Two unequal rooms joined by two doors

The hard box 0 < x < 12, 0 < y < 12 has a thin hard wall at x = 7, open for 0 < y < 3 and 9 < y < 11. Bound the lowest levels of the continuum −∇².

Bounds, including those on the lowest level's shift, are rounded outwards (lower ones down, upper ones up). Gaps, percentages and the shift come from the printed numbers.

Without the wall, the first levels are π²/72 = 0.1371 and 5π²/144 = 0.3427. With the doors shut, the first is 193π²/7056 = 0.2699594. At energy E, the mode sin qy with q = mπ/12 has κ = √(q² − E), and with unit value at the wall and zero at both ends, its slope drops there by D = κ(coth 7κ + coth 5κ).

Weinstein's method lowers the levels by relaxing ψ = 0 on the wall to the single condition ∫gψ dy = 0. Take g = 12 on (3, 3.25), 5 on (3.25, 8.75), 10 on (8.75, 9), 6 on (11, 11.25) and 1 on (11.25, 12), so that G = ∫g sin qy dy = [12 cos(3q) − 7 cos(13q/4) + 5 cos(35q/4) − 10 cos(9q) + 6 cos(11q) − 5 cos(45q/4) − cos(12q)]/q. At E = 0.264:

m | κ | D | G | G²/D ≤
1 | 0.44210981i | −9.76405 | 29.61264 | −89.80
2 | 0.100775 | 0.3824 | −0.310 | 0.26
3 | 0.5940 | 1.1914 | −5.9384 | 29.60
4 | 0.9125 | 1.825 | −1.531 | 1.29
5 | 1.204 | 2.408 | −6.130 | 15.61
6 | 1.4844 | 2.969 | −2.342 | 1.85
7 | 1.759 | 3.518 | 4.213 | 5.05
8 | 2.0304 | 4.061 | −1.782 | 0.79
9 | 2.2995 | 4.599 | 7.420 | 11.98
10 | 2.567 | 5.134 | −1.171 | 0.27

The later terms add at most 13.86, for a total of at most −9.24. A negative total means that the constraint removes the one level below E, so λ₁ ≥ 0.264. From above, let ψ solve −∇²ψ = Eψ in each room. Across the doors it is piecewise linear, with 0 at the ends and 6 at 1.5, 6 at 2.5, 5 at 9.5, 5 at 10 and 4 at 10.5. Its transform is F = [4 sin(3q/2) + 12 sin(5q/2) − 12 sin(3q) − 10 sin(9q) + 10 sin(19q/2) + 2 sin(10q) + 6 sin(21q/2) − 8 sin(11q)]/q². At E = 0.266:

m | κ | D | F | F²D ≤
1 | 0.444366i | −14.65 | 8.647 | −1095
2 | 0.09031 | 0.3748 | 2.865 | 4
3 | 0.5923 | 1.188 | 16.780 | 335
4 | 0.9114 | 1.823 | 3.826 | 27
5 | 1.203 | 2.406 | 8.869 | 190
6 | 1.4837 | 2.967 | 2.907 | 26
7 | 1.7585 | 3.517 | −3.322 | 39
8 | 2.030 | 4.060 | 1.579 | 11
9 | 2.299 | 4.598 | −6.387 | 188
10 | 2.5667 | 5.133 | 0.826 | 4

The later terms add at most 148, for a total of at most −123. This has the sign of ∫|∇ψ|² − Eψ², so λ₁ ≤ 0.266. With several functions of each kind the sums become matrices, whose negative eigenvalues count the levels. The first row below starts afresh, with a constant g on each piece of wall and a single hat function in each door, and later rows subdivide these, most finely near the wall's tips.

functions g, ψ | λ₁ | λ₂ | λ₃ | λ₄ | λ₁'s gap/shift | time
2, 2 | 0.2634 to 0.2667 | 0.349 to 0.454 | 0.443 to 0.464 | 0.550 to 0.638 | 65% | 0.2 s
9, 8 | 0.26463 to 0.26518 | 0.4463 to 0.4483 | 0.4559 to 0.4594 | 0.6209 to 0.6275 | 11% | 0.2 s
18, 16 | 0.26481 to 0.26496 | 0.4470 to 0.4475 | 0.4578 to 0.4586 | 0.6245 to 0.6259 | 3.0% | 0.3 s
37, 34 | 0.264869 to 0.264883 | 0.4472 to 0.4473 | 0.4582 to 0.4584 | 0.6251 to 0.6254 | 0.28% | 0.5 s

The shift of λ₁ from the shut room is 0.005076 to 0.005091, and the table divides by the first. That is 3.8% of what removing the wall would give, with 42% of it open.